A strict-correlation bound on the ground state of five electrons hopping on 8 sites in a row

A finite lattice model has five spin-½ electrons, at most two per site. The sites are at A 0, B 1, C 2, D 3, E 4, F 5, G 6, H 7. The screened pair energy 100 exp(−r/2)/r is rounded to w = 61, 18, 7, 3, 2, 1, 0 at distances r = 1, 2, 3, 4, 5, 6, 7. A pair on one site has w = 180. A trap 12r² around D gives the rounded site energies v = A 108, B 48, C 12, D 0, E 12, F 48, G 108, H 192. With n_i counting the particles on site i, the Hamiltonian is Ĥ = T + Σ v_i n_i + W, where W is the total repulsion and T hops with amplitude −t = −3 along the bonds AB, BC, CD, DE, EF, FG, GH. E₀ is its lowest eigenvalue.

Bounds are rounded outwards (lower ones down, upper ones up). Gaps come from the printed numbers.

The pair energies are
    A   B   C   D   E   F   G   H
A 180  61  18   7   3   2   1   0
B     180  61  18   7   3   2   1
C         180  61  18   7   3   2
D             180  61  18   7   3
E                 180  61  18   7
F                     180  61  18
G                         180  61
H                             180

Upper bounds. Without hopping, the best configuration (list of occupied sites) is BCDEF, with repulsion 61 + 18 + 7 + 3 + 61 + 18 + 7 + 61 + 18 + 61 = 315 and site energy 120, so E₀ ≤ 435. A trial vector from diagonalizing 1568 states of least |S_z| gives E₀ ≤ 428.84, with ⟨n⟩ = A 0.43, B 0.58, C 0.99, D 1.00, E 0.99, F 0.57, G 0.44, H 0.0008. Gaps are relative to the 6.16 that hopping gains.

Lower bounds. For any potential u, Ĥ = (T + Σ (v_i + u_i) n_i) + (W − Σ u_i n_i). The first part describes free fermions, and is at least the sum of its lowest filled levels, which are rounded down here. The second is classical, and is at least its minimum over the 504 configurations.
1. Take u = 0. The filled levels sum to −2·1.37 + 2·11.75 + 13.11 = 33.87. The classical minimum is 131, at ABDFH (tied with ACEGH). So E₀ ≥ 164.87 (gap 4285%).
2. Take u = −v, which leaves bare hopping. The filled levels sum to −2·5.64 − 2·4.60 − 3.00 = −23.48. The classical minimum is 315 + 120 = 435, at BCDEF. So E₀ ≥ 411.52 (gap 281%).
3. Take the mean field of the trial occupations, Σ_{j≠i} w_ij ⟨n_j⟩ + 90⟨n_i⟩, rounded and shifted: u = (53, 116, 166, 188, 166, 116, 54, 0). The filled levels sum to 2·159.00 + 2·159.48 + 165.33 = 802.29. The classical minimum is 315 − 752 = −437, at BCDEF. So E₀ ≥ 365.29 (gap 1032%).
4. Maximize over u, which is Kohn–Sham theory with the strictly correlated functional, and round: u = (30, 89, 123, 135, 123, 89, 30, 0). The filled levels sum to 2·129.93 + 2·132.20 + 134.55 = 658.81. The classical minimum is 256 − 500 = −244, at ACDEF (tied with ACDEG, BCDEF, BCDEG and BCDFH). So E₀ ≥ 414.81 (gap 228%).

Before u is rounded, mixtures of the free ground states and of the classical minima share one density, A 0.27, B 0.73, C 1.00, D 1.00, E 1.00, F 0.72, G 0.28, H 0.0007 (uncertified). The determinant of the filled levels is itself a trial state, with energy at most 546.7, which is worse than not hopping at all. The gap of 14.03 has two sources: the trial vector lies 13.04 above step 4's sum of levels and 0.99 above its classical minimum. Eight of the vector's likeliest configurations are
configuration | repulsion W | Σu | W − Σu above its minimum | probability
BCDEF | 315 | 559 | 0 | 0.315
BCDEG | 256 | 500 | 0 | 0.247
ACDEF | 256 | 500 | 0 | 0.236
ACDEG | 197 | 441 | 0 | 0.183
BCDFG | 241 | 466 | 19 | 0.0040
ABDEF | 241 | 466 | 19 | 0.0038
ACDFG | 185 | 407 | 22 | 0.0025
ABDEG | 185 | 407 | 22 | 0.0024

Changing the hopping, with u optimized anew and each gap relative to that hopping's gain:
t | E₀ ≥, with u = 0 | E₀ ≥, best u | E₀ ≤ | gap
1 | 166.7 | 428.59 | 433.65 | 375%
3 | 164.8 | 414.81 | 428.84 | 228%
10 | 148.8 | 366.11 | 404.29 | 124%
30 | 56.5 | 223.14 | 292.01 | 48%
100 | −423.1 | −312.65 | −217.17 | 15%